Is the CCSD density matrix that of any state? Phosgene (COCl₂) with C–O at 2 Å, (8e, 8o)

The model geometry is planar C2v, with these bond lengths in Å: each C–Cl 1.73; C–O 1.18. Angle: Cl1–C–Cl2 112°. From there C–O is set to 2 Å, the pieces moving rigidly. H is the Coulomb Hamiltonian of 8 electrons in the 8 natural orbitals of a ¹A₁ CASSCF/cc-pVDZ solution, with 20 inner orbitals (9 a₁, 2 a₂, 2 b₁, 7 b₂) kept full. This finite model is defined by its integrals in double precision, and its lower bounds say nothing about the continuum.

Orbitals (C2v labels; main atomic weights):
1 (a₁): σ(C–Cl); Cl 3p 50%, C 2s 39%
2 (b₂): σ(C–Cl); Cl 3p 61%, C 2p 37%
3 (a₁): σ(C–O); O 2p 52%, C 2p 28%
4 (b₁): π(C–O); O 2p 62%, C 2p 36%
5 (b₁): π*(C–O); C 2p 54%, O 2p 38%
6 (a₁): σ*(C–O); O 2p 47%, C 2p 25%
7 (a₁): σ*(C–Cl); Cl 3p 42%, C 2p 30%
8 (b₂): σ*(C–Cl); C 2p 51%, Cl 3p 35%

The determinant Φ with occupations |22220000⟩ lies at −1031.3561 hartree. E is H's lowest singlet eigenvalue, in millihartree (mEh) from there, and −E will be called the correlation energy. Which positivity conditions do the CCSD moments break, and does that take the CCSD energy below E?

Energy bounds are rounded outwards (lower ones down, upper ones up), and the Hartree–Fock, MP2, CCSD and CCSD(T) energies towards E. The bounds' gaps, and the percentages that follow, come from the printed numbers.

⟨H⟩ is linear in the one- and two-electron density matrices (the moments), so its minimum under conditions that every state obeys is a lower bound, here certified in interval arithmetic. The minimizing moments are called the optimum. With annihilators a, occupations n = a†a and their total N, ⟨B†B⟩ ≥ 0 for any linear combination B of monomials aa (D), a†a† (Q) or a†a (G). For aaa (T1) or a†aa (T2), the three-electron terms cancel in ⟨B†B + BB†⟩ ≥ 0. The moments are spin-invariant, and obey the sum rules ⟨X(N − 8)⟩ = ⟨XS_z⟩ = 0 for X = 1 or a†a.

Full CI (492 ¹A₁ functions) gives a state Ψ with the leading weights |22220000⟩ 0.661, |22202000⟩ 0.149, |22111100⟩ 0.071, |22020200⟩ 0.046, |22002200⟩ 0.031, |11220011⟩ 0.0059. Ψ proves E ≤ −277.08 and is numerically exact, so a lower bound's gap to that is its own slack. MP2, CCSD (iterated from the CISD amplitudes) and CCSD(T) are floating-point values for the same H, on the restricted Hartree–Fock solution that Φ relaxes to. Its HOMO–LUMO gap is 0.49 hartree. In mEh from Φ, it lies at −96.32, MP2 at −153.31, CCSD at −260.54 and CCSD(T) at −287.73. Counted from Hartree–Fock, as is usual, the correlation energy would be only 180.76 mEh, and the shares of −E below would be 1.5 times as large.

The CCSD moments are symmetrized matrix elements between its left (Λ) and right states. They obey the sum rules and give its energy, but since the two states differ, squares need not be positive. Like the optima, they are uncertified. In this selection, n with no arrow counts both spins, and S is an orbital's spin.
rounded mean of | Ψ | CCSD | DQG+T1+T2 | DQG
n₁ | 1.973 | 1.976 | 1.971 | 1.958
n₂ | 1.969 | 1.972 | 1.968 | 1.961
n₃ | 1.756 | 1.818 | 1.749 | 1.763
n₄ | 1.537 | 1.811 | 1.553 | 1.590
n₅ | 0.460 | 0.173 | 0.443 | 0.391
n₆ | 0.249 | 0.199 | 0.257 | 0.254
n₇ | 0.029 | 0.027 | 0.031 | 0.044
n₈ | 0.027 | 0.024 | 0.028 | 0.037
a†₅↑a†₅↓a₄↓a₄↑ | −0.360 | −0.213 | −0.350 | −0.342
a†₆↑a†₆↓a₃↓a₃↑ | −0.249 | −0.173 | −0.252 | −0.253
a†₈↑a†₈↓a₂↓a₂↑ | −0.069 | −0.069 | −0.070 | −0.078
S₃·S₄ | −0.055 | −0.092 | −0.056 | −0.057
S₅·S₆ | −0.055 | −0.092 | −0.056 | −0.049

An eigenvalue is the least value of a condition's mean square over B with coefficients of norm 1. For the CCSD moments:
condition | eigenvalue | its operator B
D | −0.039 | 0.66 a₅↑a₃↑ − 0.60 a₆↑a₄↑ − 0.43 a₆↑a₅↑ + …
Q | −0.039 | 0.47 a†₄↑a†₆↓ + 0.47 a†₄↓a†₆↑ − 0.43 a†₃↑a†₅↓ − 0.43 a†₃↓a†₅↑ + 0.31 a†₃↑a†₄↓ + …
G | −0.078 | 0.53 a†₄↑a₅↑ + 0.53 a†₄↓a₅↓ + 0.42 a†₃↑a₆↑ + 0.42 a†₃↓a₆↓ + 0.15 n₅↑ + …
T1 | −0.066 | 0.57 a₆↑a₄↓a₄↑ + 0.52 a₅↓a₄↑a₃↑ + 0.43 a₅↓a₅↑a₃↑ − 0.32 a₅↑a₄↓a₃↑ − 0.20 a₅↑a₄↑a₃↓ + …
T2 | −0.12 | 0.45 a†₃↓a₆↓a₄↑ + 0.38 n₅↑a₄↑ + 0.32 a†₃↑a₆↑a₄↑ + 0.31 a†₄↓a₅↓a₄↑ + 0.27 n₅↓a₄↑ + …

CCSD violates D, for example on orbitals 3 [σ(C–O)], 4 [π(C–O)], 5 [π*(C–O)] and 6 [σ*(C–O)]. Take B₁ = a₆↑a₄↑ and B₂ = a₅↑a₃↑.
rounded mean of | Ψ | CCSD
B₁†B₁ = n₄↑n₆↑ | 0.069 | 0.065
B₂†B₂ = n₃↑n₅↑ | 0.177 | 0.061
B₁†B₂ = a†₄↑a†₆↑a₅↑a₃↑ | 0.082 | 0.090
In the last column the cross term's size exceeds the Cauchy–Schwarz limit √(0.065×0.061) = 0.063. For B = B₁ − B₂, ⟨B†B⟩ = 0.065 + 0.061 − 2×0.090 = −0.054, against 0.082 in Ψ.

CCSD violates Q, for example on orbitals 3 [σ(C–O)], 4 [π(C–O)], 5 [π*(C–O)] and 6 [σ*(C–O)]. Take B₁ = a†₃↑a†₅↑ and B₂ = a†₄↑a†₆↑.
rounded mean of | Ψ | CCSD
B₁†B₁ = (1−n₃↑)(1−n₅↑) = 1 − n₃↑ − n₅↑ + n₃↑n₅↑ | 0.069 | 0.066
B₂†B₂ = (1−n₄↑)(1−n₆↑) = 1 − n₄↑ − n₆↑ + n₄↑n₆↑ | 0.176 | 0.061
B₁†B₂ = a₅↑a₃↑a†₄↑a†₆↑ = a†₄↑a†₆↑a₅↑a₃↑ | 0.082 | 0.090
In the last column the cross term's size exceeds the Cauchy–Schwarz limit √(0.066×0.061) = 0.063. For B = B₁ − B₂, ⟨B†B⟩ = 0.066 + 0.061 − 2×0.090 = −0.053, against 0.081 in Ψ.

CCSD violates G, for example on orbitals 3 [σ(C–O)], 4 [π(C–O)], 5 [π*(C–O)] and 6 [σ*(C–O)]. Take B₁ = a†₃↑a₆↑ and B₂ = a†₄↑a₅↑.
rounded mean of | Ψ | CCSD
B₁†B₁ = (1−n₃↑)n₆↑ = n₆↑ − n₃↑n₆↑ | 0.102 | 0.067
B₂†B₂ = (1−n₄↑)n₅↑ = n₅↑ − n₄↑n₅↑ | 0.210 | 0.063
B₁†B₂ = a†₆↑a₃↑a†₄↑a₅↑ = −a†₄↑a†₆↑a₅↑a₃↑ | −0.082 | −0.090
In the last column the cross term's size exceeds the Cauchy–Schwarz limit √(0.067×0.063) = 0.065. For B = B₁ + B₂, ⟨B†B⟩ = 0.067 + 0.063 − 2×0.090 = −0.050, against 0.148 in Ψ.

CCSD violates T1, for example on orbitals 3 [σ(C–O)], 4 [π(C–O)], 5 [π*(C–O)] and 6 [σ*(C–O)]. Take B₁ = a₆↓a₆↑a₄↑ and B₂ = a₆↑a₅↑a₃↓ (braces are anticommutators).
rounded mean of | Ψ | CCSD
{B₁†, B₁} = n₄↑n₆↑n₆↓ + (1−n₄↑)(1−n₆↑)(1−n₆↓) = 1 − n₄↑ − n₆↑ − n₆↓ + n₄↑n₆↑ + n₄↑n₆↓ + n₆↑n₆↓ | 0.203 | 0.042
{B₂†, B₂} = n₃↓n₅↑n₆↑ + (1−n₃↓)(1−n₅↑)(1−n₆↑) | 0.004 | −0.005
{B₁†, B₂} = −[n₆↑ + (1−n₆↑)]a†₄↑a†₆↓a₅↑a₃↓ = −a†₄↑a†₆↓a₅↑a₃↓ | −0.001 | −0.048
The last column's −0.005 for B₂ is already impossible, and the cross term makes it worse. For B = B₁ + B₂, ⟨B†B + BB†⟩ = 0.042 − 0.005 − 2×0.048 = −0.059, against 0.205 in Ψ.

CCSD violates T2, for example on orbitals 3 [σ(C–O)], 4 [π(C–O)], 5 [π*(C–O)] and 6 [σ*(C–O)]. Take B₁ = a†₆↓a₅↑a₃↑ and B₂ = a†₃↓a₄↑a₃↑.
rounded mean of | Ψ | CCSD
{B₁†, B₁} = n₃↑n₅↑(1−n₆↓) + (1−n₃↑)(1−n₅↑)n₆↓ = n₆↓ + n₃↑n₅↑ − n₃↑n₆↓ − n₅↑n₆↓ | 0.204 | 0.043
{B₂†, B₂} = n₃↑(1−n₃↓)n₄↑ + (1−n₃↑)n₃↓(1−n₄↑) | 0.004 | −0.005
{B₁†, B₂} = [n₃↑ + (1−n₃↑)]a†₃↓a†₅↑a₆↓a₄↑ = a†₃↓a†₅↑a₆↓a₄↑ | 0.001 | 0.048
The last column's −0.005 for B₂ is already impossible, and the cross term makes it worse. For B = B₁ − B₂, ⟨B†B + BB†⟩ = 0.043 − 0.005 − 2×0.048 = −0.058, against 0.206 in Ψ.

The lower bounds L are:
conditions | L | gap over −E | seconds
DQ | −1462.78 | 428% | 0.1
DQG | −305.51 | 10% | 0.2
DQG+T1 | −288.27 | 4.0% | 0.4
DQG+T1+T2 | −280.55 | 1.3% | 2.2
Each comes with an identity ⟨H⟩ − L = a sum of squares, which holds for any moments that obey the sum rules. Split by condition, the certificates found give, in mEh:
certificate | moments | D | Q | G | T1 | T2 | rounding | ⟨H⟩ − L
DQ | Ψ | 504.89 | 680.80 | – | – | – | 0.01 | 1185.70
DQ | CCSD | 536.79 | 665.45 | – | – | – | 0.00 | 1202.24
DQG | Ψ | 2.89 | 4.14 | 21.39 | – | – | 0.01 | 28.43
DQG | CCSD | 3.08 | 4.73 | 37.16 | – | – | 0.00 | 44.97
DQG+T1 | Ψ | 0.99 | 0.69 | 4.34 | 5.16 | – | 0.01 | 11.19
DQG+T1 | CCSD | 1.88 | 0.43 | 18.21 | 7.20 | – | 0.01 | 27.73
DQG+T1+T2 | Ψ | 0.09 | 0.16 | 1.26 | 0.03 | 1.93 | 0.00 | 3.47
DQG+T1+T2 | CCSD | 0.57 | 1.63 | 9.45 | 0.33 | 8.03 | 0.00 | 20.01

CCSD is at least 16.54 mEh above E (about 6.0% of −E), although no state has its moments. Only DQG+T1+T2 shows that CCSD(T) is below E, and puts it at least 7.18 mEh below (about 2.6% of −E). MP2 is at least 123.77 mEh above E (about 45% of −E).